Exactly solvable pieces for the spin-1 Heisenberg model on the diamond lattice

Spins 1 sit on the infinite diamond lattice. Its 3D cell has two sites (A1, A2), and A2(1,0,0) is A2 shifted by (1,0,0) cells. Each cell's four bonds are equivalent, with J = 1: A1–A2, A1–A2(1,0,0), A1–A2(0,1,0), A1–A2(0,0,−1).
H = Σ J Sᵢ·Sⱼ counts each bond once, with ħ = 1. Bound the ground-state energy per site, e.

Decimal bounds are rounded outwards (lower ones down, upper ones up). Gaps and percentages come from the printed numbers.

Let c be the mean of ⟨S·S⟩ over the bonds. There are 2 bonds per site, so e = 2c. An operator inequality on a small piece, averaged over its symmetry copies, constrains c in any state. Minimizing e under such constraints gives a lower bound. A piece's sites are numbered as listed, and a sum of spins shares its letter with its quantum number.

Single bonds allow −2 ≤ c ≤ 1, so e ≥ −4, with the optimum c = −2.

Stars.
(a) On the four-arm star {A1, A2, A2(1,0,0), A2(0,1,0), A2(0,0,−1)}, K = S₂+S₃+S₄+S₅ and T = S₁+K give S₁·K = (1/2)T(T+1) − (1/2)K(K+1) − 1, with minimum −5 at (K, T) = (4, 3) (next −4 at (3, 2), then −3 at (2, 1)). Its four bonds give 4c ≥ −5, which the last optimum's −8 violates.
By (a), e = (1/2)(4c) ≥ −5/2, now at c = −5/4.

Trial states give upper bounds.
Put A2 down and A1 up in every cell. Then 4 of 4 bonds are antiparallel, so c = −1 and e ≤ −2.
On each antiparallel bond, with i up and j down, now apply exp(−2iθ SˣᵢSʸⱼ), and write s = sin θ, u = cos θ. These gates commute, and a partner of spin S shortens a site's mean spin by u^(2S). Summing 2S over a site's partners gives m = 8. With g = uᵐ⁻¹, a gated bond's ⟨S·S⟩ is multiplied by gᵢgⱼ + s(gᵢ + gⱼ):
  c = −u¹⁴ − 2su⁷
At s = 0.13, c ≈ −1.13247 and e ≤ −2.2649.

Each row keeps the pieces above it, except in the last column. Gaps run from the exact fractions above to the −2.2649 of the gated state, relative to its magnitude.
pieces added | inequalities kept for these pieces (the strongest for each left side) | e ≥ | gap | e ≥ from these and single bonds
single bonds | 2 | −4.0000 | 77% | −4.0000
stars | 1 | −2.5000 | 10% | −2.5000

So −2.5000 ≤ e ≤ −2.2649.